Building Bazley's bound for ¹A₁, ³B₂ and ¹B₂ in Li₂H⁵⁺ (isosceles triangle with apex angle 150°, R = 1 bohr)

Two electrons move in the continuum around fixed nuclei: Li(1) and Li(2) are each a distance R from H, at an angle of 150°, where R = 1. In atomic units Ĥ = h₁ + h₂ + 1/r₁₂, with h = −∇²/2 − 3/r_Li(1) − 1/r_H − 3/r_Li(2). Energies omit the nuclear repulsion, 2·3/1 + 9/1.9319 ≈ 10.659. The point group is C2v, with Li(1) at (0, 0.97, −0.04), H at (0, 0, 0.22) and Li(2) at (0, −0.97, −0.04). In each of the sectors ¹A₁ (totally symmetric), ³B₂ (transforming like y) and ¹B₂, the levels are E₀ ≤ E₁ ≤ …, with each multiplet counted once. Which configurations carry the lower bound on E₀?

Bounds are rounded outwards (lower ones down, upper ones up). Gaps and percentages come from the printed numbers.

The states of h below −1.1 are counted by the eigenvalues above 1 of its Birman–Schwinger kernel. Expanding that in 1950 Sturmians, with a bound on the rest, shows that eigenvalue number 32 is at most 0.975, so there are only 31: 13×a₁ + 8×b₂ + 7×b₁ + 3×a₂. Gaussian orbitals |i⟩ approximate those, and 5×a₁ + 3×b₁ + 3×b₂ + a₂ more, marked °, allow for correlation. Bounds on their residuals prove h ≥ Σ eᵢ|i⟩⟨i| − 1.1(1 − P), where P projects on all 43. These are the main ones used below, with their radius about the centre of charge, their mean inverse distance from each kind of centre (which shows where they sit) and their e:

orbital | √⟨r²⟩ | ⟨1/r_Li(1)⟩ | ⟨1/r_H⟩ | e
1a₁ | 1.00 | 1.66 | 1.23 | −7.333
1b₂ | 1.08 | 1.83 | 1.01 | −6.960
2a₁ | 1.06 | 1.14 | 1.63 | −4.218
3a₁ | 1.4 | 0.78 | 0.88 | −3.550
4a₁ | 2.0 | 0.65 | 0.67 | −2.891
3b₂ | 2.2 | 0.66 | 0.55 | −2.589
9a₁ | 3.5 | 0.38 | 0.40 | −1.595
7b₂ | 3.9 | 0.37 | 0.33 | −1.430
15a₁° | 2.2 | 1.04 | 1.08 | −0.777
10b₂° | 2.4 | 1.04 | 0.80 | −0.506
18a₁° | 2.2 | 1.18 | 1.25 | −0.163

Without repulsion a configuration has its bare energy, the sum of its e. A state with an electron outside P is only known to lie above −7.333 − 1.1 = −8.433, a ceiling on every bound from these orbitals. Bazley's projection restores part of the repulsion: by Cauchy–Schwarz, 1/r₁₂ is at least the operator that is (Q r₁₂ Q)⁻¹ on a set Q of configurations and 0 elsewhere, so that replacement lowers every level. A bound is set either by an eigenvalue of the matrix inside Q or by something left outside. Q starts from the lowest configuration. Each later step adds the lowest one outside if that holds the bound down, and otherwise the one that gains most at that step. The first few give a certificate: with their bare energies D on a diagonal and a rounded matrix M ≥ Q r₁₂ Q, completing squares in D + M⁻¹ − x leaves as many negative ones as there are eigenvalues below x. That is done with the exact M⁻¹ and shown rounded, without terms under 0.0005, and rounding M and x can leave it a little below the table's row for the same configurations. The conclusions use each table's last row, and not these short certificates.

¹A₁ has 18·19/2 (a₁⊗a₁) + 11·12/2 (b₂⊗b₂) + 10·11/2 (b₁⊗b₁) + 4·5/2 (a₂⊗a₂) = 302 configurations. From above, 256 correlated Gaussians give −13.8028, which leaves 0.8632 to recover from bare (1a₁)².

added to Q | its bare energy | bound set by | E₀ ≥ | recovered
(1a₁)² | −7.333 − 7.333 = −14.666 | (1b₂)² | −13.920 | 86.4%
(1b₂)² | −6.960 − 6.960 = −13.920 | Q's matrix | −13.879 | 91.2%
1a₁ 4a₁ | −7.333 − 2.891 = −10.224 | Q's matrix | −13.870 | 92.2%
1a₁ 2a₁ | −7.333 − 4.218 = −11.551 | Q's matrix | −13.863 | 93.0%
1a₁ 15a₁° | −7.333 − 0.777 = −8.110 | Q's matrix | −13.860 | 93.4%
1a₁ 9a₁ | −7.333 − 1.595 = −8.928 | Q's matrix | −13.855 | 94.0%
(2a₁)² | −4.218 − 4.218 = −8.436 | Q's matrix | −13.854 | 94.1%
all 302 |  | Q's matrix | −13.839 | 95.8%

For the first three, with x = −13.871:

rows of M | rows of M⁻¹, to four decimals | diagonal of D + M⁻¹ − x
1.257  −0.556  −0.195 | 0.9918  0.4118  0.0911 | 0.1968
−0.556  1.335  0.019 | 0.4118  0.9201  0.0308 | 0.8711
−0.195  0.019  2.038 | 0.0911  0.0308  0.4991 | 4.1461

The quadratic form is about 4.146(v₃ + 0.022v₁ + 0.007v₂)² + 0.871(v₂ + 0.472v₁)² + 0.0008v₁². Outside Q nothing is below 1a₁ 2a₁ at −11.551, so E₀ ≥ −13.871, against the table's −13.870.

³B₂ has 18·11 (a₁⊗b₂) + 10·4 (b₁⊗a₂) = 238 configurations. From above, 128 correlated Gaussians give −13.6922, which leaves 0.6008 to recover from bare 1a₁ 1b₂.

added to Q | its bare energy | bound set by | E₀ ≥ | recovered
1a₁ 1b₂ | −7.333 − 6.960 = −14.293 | Q's matrix | −13.755 | 89.5%
1b₂ 2a₁ | −6.960 − 4.218 = −11.178 | Q's matrix | −13.737 | 92.5%
1b₂ 4a₁ | −6.960 − 2.891 = −9.851 | Q's matrix | −13.734 | 93.0%
1a₁ 3b₂ | −7.333 − 2.589 = −9.922 | Q's matrix | −13.733 | 93.2%
1a₁ 10b₂° | −7.333 − 0.506 = −7.839 | Q's matrix | −13.731 | 93.5%
1a₁ 7b₂ | −7.333 − 1.430 = −8.763 | Q's matrix | −13.729 | 93.9%
1b₂ 3a₁ | −6.960 − 3.550 = −10.510 | Q's matrix | −13.728 | 94.0%
all 238 |  | Q's matrix | −13.721 | 95.2%

For the first three, with x = −13.735:

rows of M | rows of M⁻¹, to four decimals | diagonal of D + M⁻¹ − x
1.857  −0.333  −0.146 | 0.5639  0.1243  0.0394 | 0.0059
−0.333  1.511  −0.002 | 0.1243  0.6892  0.0093 | 3.2462
−0.146  −0.002  2.095 | 0.0394  0.0093  0.4801 | 4.3641

The quadratic form is about 4.364(v₃ + 0.009v₁ + 0.002v₂)² + 3.246(v₂ + 0.038v₁)² + 0.0008v₁². Outside Q nothing is below 1b₂ 3a₁ at −10.510, so E₀ ≥ −13.735, against the table's −13.734.

¹B₂ has 18·11 (a₁⊗b₂) + 10·4 (b₁⊗a₂) = 238 configurations. From above, 256 correlated Gaussians give −12.5930, which leaves 1.7000 to recover from bare 1a₁ 1b₂.

added to Q | its bare energy | bound set by | E₀ ≥ | recovered
1a₁ 1b₂ | −7.333 − 6.960 = −14.293 | Q's matrix | −12.950 | 79.0%
1b₂ 2a₁ | −6.960 − 4.218 = −11.178 | Q's matrix | −12.913 | 81.2%
1a₁ 3b₂ | −7.333 − 2.589 = −9.922 | Q's matrix | −12.900 | 81.9%
1b₂ 4a₁ | −6.960 − 2.891 = −9.851 | Q's matrix | −12.884 | 82.9%
1a₁ 10b₂° | −7.333 − 0.506 = −7.839 | Q's matrix | −12.877 | 83.3%
1a₁ 7b₂ | −7.333 − 1.430 = −8.763 | Q's matrix | −12.869 | 83.8%
1b₂ 18a₁° | −6.960 − 0.163 = −7.123 | Q's matrix | −12.861 | 84.2%
all 238 |  | Q's matrix | −12.742 | 91.2%

For the first three, with x = −12.902:

rows of M | rows of M⁻¹, to four decimals | diagonal of D + M⁻¹ − x
0.745  −0.190  0.149 | 1.4100  0.2039  −0.0786 | 0.0190
−0.190  1.248  −0.171 | 0.2039  0.8393  0.0507 | 2.5633
0.149  −0.171  2.230 | −0.0786  0.0507  0.4576 | 3.4376

The quadratic form is about 3.438(v₃ − 0.023v₁ + 0.015v₂)² + 2.563(v₂ + 0.080v₁)² + 0.0008v₁². Outside Q nothing is below 1b₂ 3a₁ at −10.510, so E₀ ≥ −12.902, against the table's −12.900.

Taking out of the full Q every configuration with an orbital of one symmetry lowers the bounds by:

orbitals | ¹A₁ | ³B₂ | ¹B₂
a₁ | 0.827 (to bare (1a₁)²) | 0.572 (to bare 1a₁ 1b₂) | 1.551 (to bare 1a₁ 1b₂)
b₂ | 0.081 (to bare (1b₂)²) | 0.572 (to bare 1a₁ 1b₂) | 1.551 (to bare 1a₁ 1b₂)
b₁ | 0.003 | under 0.001 | 0.019
a₂ | under 0.001 | under 0.001 | 0.019

The full bounds took 22 s. In the vector that attains each (uncertified), the slack comes from the projected repulsion and from replacing h by e. Those two parts reach from the unrounded bound up to that vector's own true energy, and so need not add up to the gap to the Gaussians' upper bound. That gap is also given relative to the ionization energy (the ion's ground energy, from a separate trial function, less this level's upper bound: −7.321 + 13.802 = 6.481 for ¹A₁, −7.321 + 13.692 = 6.371 for ³B₂, −7.321 + 12.593 = 5.272 for ¹B₂).

sector | leading weights | true − projected repulsion | ⟨h₁ + h₂⟩ − bare | gap
¹A₁ | (1a₁)² 0.797, (1b₂)² 0.200, 1a₁ 2a₁ 0.0010 | 0.6821 − 0.6694 = 0.0127 | 0.0253 | 0.0362 (0.56%)
³B₂ | 1a₁ 1b₂ 0.997, 1b₂ 2a₁ 0.0016 | 0.5673 − 0.5654 = 0.0019 | 0.0270 | 0.0288 (0.45%)
¹B₂ | 1a₁ 1b₂ 0.980, 1b₂ 2a₁ 0.011, 1a₁ 3b₂ 0.0026 | 1.6097 − 1.4683 = 0.1414 | 0.0284 | 0.1490 (2.8%)